Forces and potentials from energy bounds for ¹A₁ and ³A₁ in BeH₃⁵⁺ (triangle with a tail, R = 1.25 bohr)

Two electrons move in the continuum around fixed nuclei: H(1), H(2) and H(3) form an equilateral triangle of side R, and Be is a distance R beyond H(3), on the line from the triangle's centre, where R = 1.25. In atomic units Ĥ = h₁ + h₂ + 1/r₁₂, with h = −∇²/2 − 1/r_H(1) − 1/r_H(2) − 1/r_H(3) − 4/r_Be. Energies omit the nuclear repulsion, 3·1/1.25 + 4/1.25 + 2·4/2.415 ≈ 8.913. The point group is C2v, with H(1) at (0, 0.63, −1.49), H(2) at (0, −0.63, −1.49), H(3) at (0, 0, −0.40) and Be at (0, 0, 0.85). In each of the sectors ¹A₁ (totally symmetric) and ³A₁, the levels are E₀ ≤ E₁ ≤ …, with each multiplet counted once. What does an enclosure of E₀ prove about the exact state?

Bounds are rounded outwards (lower ones and ρ down, upper ones up), and the factor 2λ + 2c − s is rounded up. Relative widths come from the printed numbers.

Certified lower bounds on the levels of h include −9.639 (1a₁), −4.668 (2a₁), −3.349 (3a₁) and −3.140 (4a₁). Their sums bound the levels of Ĥ, as the repulsion is positive. Bazley's projection, 1/r₁₂ ≥ (Q r₁₂ Q)⁻¹ with Q spanned by the pairs of 39 orbitals, restores part of it:

sector | some low configurations without repulsion | Bazley's E₀ ≥ | Bazley's E₁ ≥
¹A₁ | (1a₁)² −19.278, 1a₁ 2a₁ −14.307, 1a₁ 3a₁ −12.988 | −17.154 | −13.534
³A₁ | 1a₁ 2a₁ −14.307, 1a₁ 3a₁ −12.988, 1a₁ 4a₁ −12.779 | −13.593 | −12.372

A normalized ψ of K correlated Gaussians has λ = ⟨Ĥ⟩ and r = (Ĥ − λ)ψ. Even with half its kinetic energy, h is certified to stay above −19.8. So with T the electrons' kinetic energy and any s > 0, Ĥ + c ≥ (T + s)/2 for c = 39.6 + s/2. Given ρ ≤ E₁ and μ ≥ ⟨r|(Ĥ + c)⁻¹|r⟩, the weighted Temple inequality bounds λ − E₀ by ε = μ(ρ + c)/(ρ − λ). Where Bazley's bound on E₀ is closer, ε is the distance to that. The part χ of ψ orthogonal to the exact state lies above ρ and has ⟨χ|Ĥ − E₀|χ⟩ ≤ ε, so ‖χ‖² ≤ b = ε/(ρ − λ) and ⟨χ|T|χ⟩ ≤ τ = 2ε + (2λ + 2c − s)b. By hydrogen's inequality ⟨χ|1/r|χ⟩ ≤ ‖χ‖‖∇χ‖, its 1/r₁₂ is at most √(bτ), and its Σ1/r over both electrons twice that. For an operator A ≥ 0, √⟨A⟩ obeys the triangle inequality, so the exact mean lies between the two values (√⟨ψ|A|ψ⟩ ± √⟨χ|A|χ⟩)², once the larger is divided by 1 − b. Each step is rounded outwards, with μ covering the rounding of λ, and each ± has one more unit in its last digit for the rounding of the root before it.

¹A₁ has ρ = −13.534, s = 10 and c = 44.6. Some smaller bases give:

K | λ | μ | ε | b | τ | √(T in ψ) ± √τ | exact T
16 | −16.9396 | 0.00523 | 0.0478 | 0.0141 | 0.735 | 3.684 ± 0.859 | [7, 21]
32 | −16.94165 | 0.000481 | 0.00439 | 0.00129 | 0.0673 | 3.683 ± 0.261 | [11.7, 15.6]
64 | −16.941833 | 3.74×10⁻⁵ | 0.000341 | 0.000101 | 0.00526 | 3.6833 ± 0.0727 | [13.0, 14.2]

At K = 128 (15 s), λ = −16.9418460 and μ = 2.49×10⁻⁶. Rounding up, ε = 0.0000227, b = 0.0000227/3.4078460 = 6.67×10⁻⁶, τ = 2·0.0000227 + 45.32·6.67×10⁻⁶ = 0.000348 and √(bτ) = 4.82×10⁻⁵.

A | mean in ψ | its root ± √(bound in χ) | exact mean | relative width
T | 13.56691 | 3.6833 ± 0.0188 | [13.42, 13.71] | 2.1%
1/r₁₂ | 2.176705 | 1.47537 ± 0.00696 | [2.156, 2.198] | 1.9%
Σ1/r_H(1) | 0.839157 | 0.91606 ± 0.00983 | [0.821, 0.858] | 4.4%
Σ1/r_H(3) | 1.645680 | 1.28284 ± 0.00983 | [1.620, 1.672] | 3.2%
Σ1/r_Be | 7.340366 | 2.70931 ± 0.00983 | [7.28, 7.40] | 1.6%

³A₁ has ρ = −12.372, s = 10 and c = 44.6. Some smaller bases give:

K | λ | μ | ε | b | τ | √(T in ψ) ± √τ | exact T
32 | −13.580 | 0.00398 | 0.013 | 0.0108 | 0.589 | 3.098 ± 0.769 | [5.4, 15.2]
64 | −13.5825 | 0.000405 | 0.0105 | 0.00868 | 0.473 | 3.098 ± 0.689 | [5.8, 14.5]
128 | −13.582737 | 3.44×10⁻⁵ | 0.000916 | 0.000757 | 0.0413 | 3.098 ± 0.205 | [8.3, 11.0]

At K = 256 (53 s), λ = −13.582750 and μ = 4.72×10⁻⁶. Rounding up, ε = 0.000126, b = 0.000126/1.210750 = 0.000105, τ = 2·0.000126 + 52.04·0.000105 = 0.00572 and √(bτ) = 0.000775.

A | mean in ψ | its root ± √(bound in χ) | exact mean | relative width
T | 9.59948 | 3.0983 ± 0.0758 | [9.13, 10.08] | 9.9%
1/r₁₂ | 0.67265 | 0.8202 ± 0.0280 | [0.627, 0.720] | 14%
Σ1/r_H(1) | 1.32212 | 1.1498 ± 0.0395 | [1.23, 1.42] | 14%
Σ1/r_H(3) | 2.28868 | 1.5128 ± 0.0395 | [2.17, 2.41] | 10%
Σ1/r_Be | 4.73049 | 2.1750 ± 0.0395 | [4.56, 4.91] | 7.4%

The total energy E is E₀ ∈ [λ − ε, λ] plus the centres' own [8.9128, 8.9129]. The virial theorem gives the force on a uniform stretch, −R dE/dR = E + ⟨T⟩:

state | E | E + ⟨T⟩ | dE/dR | the frame tends to
¹A₁ | [−8.0291, −8.0289] | [5.3909, 5.6811] | [−4.55, −4.31] | expand
³A₁ | [−4.6701, −4.6698] | [4.4599, 5.4102] | [−4.33, −3.56] | expand

The exact means are ordered as follows.
T: ³A₁ < ¹A₁
1/r₁₂: ³A₁ < ¹A₁
Σ1/r_H(1): ¹A₁ < ³A₁
Σ1/r_H(3): ¹A₁ < ³A₁
Σ1/r_Be: ³A₁ < ¹A₁